Shooting with a truncated series for a Coulomb-plus-linear potential in two dimensions

(a) A particle in two dimensions has H = −∇² + V with V = r/4 − 16/r (ħ²/2m = 1). E₀ is its lowest energy with angular momentum ℓ = 1. Enclose E₀ with a few terms of a Taylor series.
(b) As in (a), with ℓ = 2.
(c) As in (a), with ℓ = 3.

Bounds are rounded outwards (lower ones down, upper ones up). Gaps and percentages come from the rounded numbers as printed.

(a) Writing ψ = re^(iθ)f(r) makes f a radial function in 4 dimensions, with ∇²f = f″ + 3f′/r and weight r³.

Solve (H − E)Pφ = 0 by a series P = Σcₙrⁿ with c₀ = 1, and cut it off, leaving (H − E)Pφ = Rφ. If P > 0 and R ≥ 0, Barta's inequality gives E₀ ≥ E. If R ≤ 0 up to a first zero of P, then Pφ cut off there is a trial state, and E₀ ≤ E.

With E = −142/5 and φ = e^(−11r/2), n(n + 2)cₙ = (11n − 21/2)cₙ₋₁ − (37/20)cₙ₋₂ + (1/4)cₙ₋₃. So c₁ = (1/2)/3 = 1/6 and c₂ = (23/12 − 37/20)/8 = 1/120. Stopping there,
  P = r²/120 + r/6 + 1 > 0
  R = r³/480 + 21r²/800 + 31r/240 ≥ 0
so E₀ ≥ −142/5 = −28.4.

With E = −85/3 and φ = e^(−11r/2), n(n + 2)cₙ = (11n − 21/2)cₙ₋₁ − (23/12)cₙ₋₂ + (1/4)cₙ₋₃. So c₁ = (1/2)/3 = 1/6, c₂ = (23/12 − 23/12)/8 = 0 and c₃ = (−23/72 + 1/4)/15 = −1/216. Stopping there,
  P(10) = 1 + 5/3 − 125/27 < 0
  −R = r⁴/864 − 23r³/2592 + 49r²/432 = (1/864)r²(r − 23/6)² + 2999r²/31104 ≥ 0 up to r = 10
so E₀ ≤ −85/3 < −28.333.

So −28.400 ≤ E₀ ≤ −28.333, a gap of 0.24% of the kinetic energy (28.5). Numerically (uncertified) E₀ ≈ −28.3508. On the same scale the lower bound misses it by 0.17%, and the upper by 0.062%.

(b) Writing ψ = r²e^(2iθ)f(r) makes f a radial function in 6 dimensions, with ∇²f = f″ + 5f′/r and weight r⁵.

With E = −101/10 and φ = e^(−3r), n(n + 4)cₙ = (6n − 7)cₙ₋₁ + (11/10)cₙ₋₂ + (1/4)cₙ₋₃. So c₁ = (−1)/5 = −1/5, c₂ = (−1 + 11/10)/12 = 1/120 and c₃ = (11/120 − 11/50 + 1/4)/21 = 73/12600. Stopping there,
  P = 73r³/12600 + r²/120 − r/5 + 1 = (r − 4)²(73r/12600 + 689/12600) + 76r/525 + 197/1575 > 0
  R = 73r⁴/50400 + 2131r³/252000 + 1453r²/25200 ≥ 0
so E₀ ≥ −101/10 = −10.1.

With E = −99/10 and φ = e^(−3r), n(n + 4)cₙ = (6n − 7)cₙ₋₁ + (9/10)cₙ₋₂ + (1/4)cₙ₋₃. So c₁ = (−1)/5 = −1/5 and c₂ = (−1 + 9/10)/12 = −1/120. Stopping there,
  P(6) = 1 − 6/5 − 3/10 < 0
  −R = r³/480 + 23r²/400 + 13r/600 ≥ 0 up to r = 6
so E₀ ≤ −99/10 = −9.9.

With E = −10 and φ = e^(−3r), n(n + 4)cₙ = (6n − 7)cₙ₋₁ + cₙ₋₂ + (1/4)cₙ₋₃. So c₁ = (−1)/5 = −1/5, c₂ = (−1 + 1)/12 = 0, c₃ = (−1/5 + 1/4)/21 = 1/420 and c₄ = (17/420 − 1/20)/32 = −1/3360. Stopping there,
  P(7) = 1 − 7/5 + 49/60 − 343/480 < 0
  −R = r⁵/13440 − r⁴/3360 + r³/224 = (1/13440)r³(r − 2)² + r³/240 ≥ 0 up to r = 7
so E₀ ≤ −10.

So −10.100 ≤ E₀ ≤ −10.000, a gap of 0.95% of the kinetic energy (10.5). Numerically (uncertified) E₀ ≈ −10.0071. On the same scale the lower bound misses it by 0.88%, and the upper bounds −9.900 and −10.000 by 1.0% and 0.068%.

(c) Writing ψ = r³e^(3iθ)f(r) makes f a radial function in 8 dimensions, with ∇²f = f″ + 7f′/r and weight r⁷.

With E = −5 and φ = e^(−2r), n(n + 6)cₙ = (4n − 6)cₙ₋₁ + cₙ₋₂ + (1/4)cₙ₋₃. So c₁ = (−2)/7 = −2/7 and c₂ = (−4/7 + 1)/16 = 3/112. Stopping there,
  P = 3r²/112 − 2r/7 + 1 = (1/49)(r − 7)² + 5r²/784 > 0
  R = 3r³/448 − 5r²/112 + r/8 = (3/448)r(r − 10/3)² + 17r/336 ≥ 0
so E₀ ≥ −5.

With E = −23/5 and φ = e^(−5r/2), n(n + 6)cₙ = (5n − 7/2)cₙ₋₁ − (33/20)cₙ₋₂ + (1/4)cₙ₋₃. So c₁ = (3/2)/7 = 3/14, c₂ = (39/28 − 33/20)/16 = −9/560 and c₃ = (−207/1120 − 99/280 + 1/4)/27 = −323/30240. Stopping there,
  P(7) = 1 + 3/2 − 63/80 − 15827/4320 < 0
  −R = 323r⁴/120960 − 2743r³/201600 + 2423r²/25200 = (323/120960)r²(r − 3)² + 487r³/201600 + 2077r²/28800 ≥ 0 up to r = 7
so E₀ ≤ −23/5 = −4.6.

So −5.00 ≤ E₀ ≤ −4.60, a gap of 7.1% of the kinetic energy (5.64). Numerically (uncertified) E₀ ≈ −4.796. On the same scale the lower bound misses it by 3.6%, and the upper by 3.5%.